Sum-rule bounds on the polarizability of AsS⁺

AsS⁺ has a bond of 1.95 Å, with z pointing from As to S. Ĥ is the Coulomb Hamiltonian of 8 electrons (40 more are frozen) in 8 orbitals: 11σ² 12σ² 5π⁴ of Hartree–Fock (RHF) in aug-cc-pVDZ, and the 4 virtual combinations spanning their coupled response to an electric field along z. Its rounded integrals define a finite-basis problem, not the continuum one. Energies are in Eh, with totals counted from E(RHF) = −2631.424 Eh. The Fock levels are 11σ −0.948 (57% on As), 12σ −0.711 (53% on As), 5π −0.671 (67% on S), v₁ −0.231, v₂ −0.043 and v₃ 0.223. Percentages are uncertified weights of orbitals on atoms and, below, of vectors in excitations i → a of the RHF determinant (only the largest are listed).

ψ is the lowest of 492 ¹A₁ states (in C₂v). An excited state n, at ω above it, has strength s = |⟨n|Z|ψ⟩|², where Z sums the electrons' coordinates. Bound α_zz = 2Σs/ω in atomic units, from the sums m_k = Σsωᵏ, which are expectation values in ψ, and a sharp floor under ω. Bounds are rounded outwards. Widths are taken from the printed bounds; other table entries, intermediate steps and diagnostics use unrounded values.

Z takes ψ into 491 excited ¹A₁ states, as 49% 5π → v₁ and 41% 12σ → v₂. The lowest (95% 5π → v₁) has ω ≥ Δ = 0.200. Both ψ and Δ come from an untimed diagonalization, and are then verified. The sums are m₀ = 10.8761, m₁ = 4.72089, m₂ = 2.11343 and m₃ = 0.994829. Putting every ω at Δ gives Unsöld's α_zz ≤ 2m₀/Δ = 21.752/0.200 ≈ 109. The mean is a₁ = m₁/m₀ = 0.43406, so by convexity α_zz ≥ 21.752/0.43406 ≈ 50.1. With the variance b₁² = m₂/m₀ − a₁² ≈ 0.00591, the worst case is a 2×2 matrix with elements a₁, b₁ and a* that has one level at Δ. That needs a* = 0.200 + 0.00591/(0.43406 − 0.200) ≈ 0.2252, so α_zz ≤ 21.752/(0.43406 − 0.00591/0.2252) ≈ 53.4. From m₃ the true element is a₂ ≈ 0.7714, and 21.752/(0.43406 − 0.00591/0.7714) ≈ 51.0 is a lower bound again. In general the sums through m_2k fix k Lanczos steps, and α_zz = 2m₀/(a₁ − b₁²/(a₂ − b₂²/…)). As the derivatives of 1/ω alternate in sign, this is too low when cut off after a_k (Gauss), and too high when closed by the a* that puts a pole at Δ (Radau):
k | a_k | b_k | a* | α_zz ≥ | ≤ | width/middle
1 | 0.4341 | 0.07687 | 0.2252 | 50.1 | 53.4 | 6.4%
2 | 0.7714 | 0.5836 | 0.8237 | 51.0 | 52.1 | 2.1%
3 | 1.542 | 0.6854 | 0.8545 | 51.38 | 51.76 | 0.74%
4 | 1.885 | 0.7405 | 0.7319 | 51.49 | 51.61 | 0.23%
5 | 2.174 | 0.8293 | 0.6770 | 51.516 | 51.547 | 0.060%
6 | 2.333 | 0.9067 | 0.6966 | 51.5208 | 51.5279 | 0.014%

The 6 steps take 1 ms. At k = 2, Gauss puts the rounded strengths 10.39 at 0.417 and 0.49 at 0.788, and Radau 0.59 at 0.200, 10.25 at 0.444 and 0.03 at 1.385. The uncertified spectrum's main lines are 2.04 at 0.312 (77% 5π → v₁), 8.63 at 0.456 (78% 12σ → v₂) and 0.0632 at 0.485 (71% 12σ² → v₁²). Radau's pole at Δ gives 11% of its bound, but that level is dark. The upper side has 53% of the unrounded slack. The oscillator strengths sum to 2m₁ = 9.44, against 8 active electrons, and Kirkwood's continuum formula 4m₀²/8 = 59.14 is no lower bound here: it exceeds the upper one.

For comparison, coupled Hartree–Fock with all electrons and all of aug-cc-pVDZ gives α_zz = 53.1 (uncertified). At a frequency ν < 0.200, 2/ω becomes 1/(ω − ν) + 1/(ω + ν). At k = 6, the ν² coefficient of α_zz lies in [316.9, 318.6], and α_zz(ν) in:
ν | k = 1 | k = 2 | k = 6
0.06 | [51.0, 55.2] | [52.0, 53.6] | [52.691, 52.707]
0.12 | [54.2, 62.5] | [55.5, 59.1] | [56.611, 56.683]
0.18 | [60.5, 106.3] | [62.4, 86.4] | [65.0, 66.2]

Changing As–S from 1.95 Å, with new orbitals:
As–S | Δ | m₀ | a₁ | b₁ | α_zz at k = 1 | at k = 6
1.70 Å | 0.260 | 9.443 | 0.4678 | 0.0672 | [40.3, 41.9] | [41.0137, 41.0163]
2.30 Å | 0.142 | 12.82 | 0.3982 | 0.0874 | [64.4, 72.6] | [67.489, 67.518]

So α_zz rises at each step from 1.70 Å to 2.30 Å.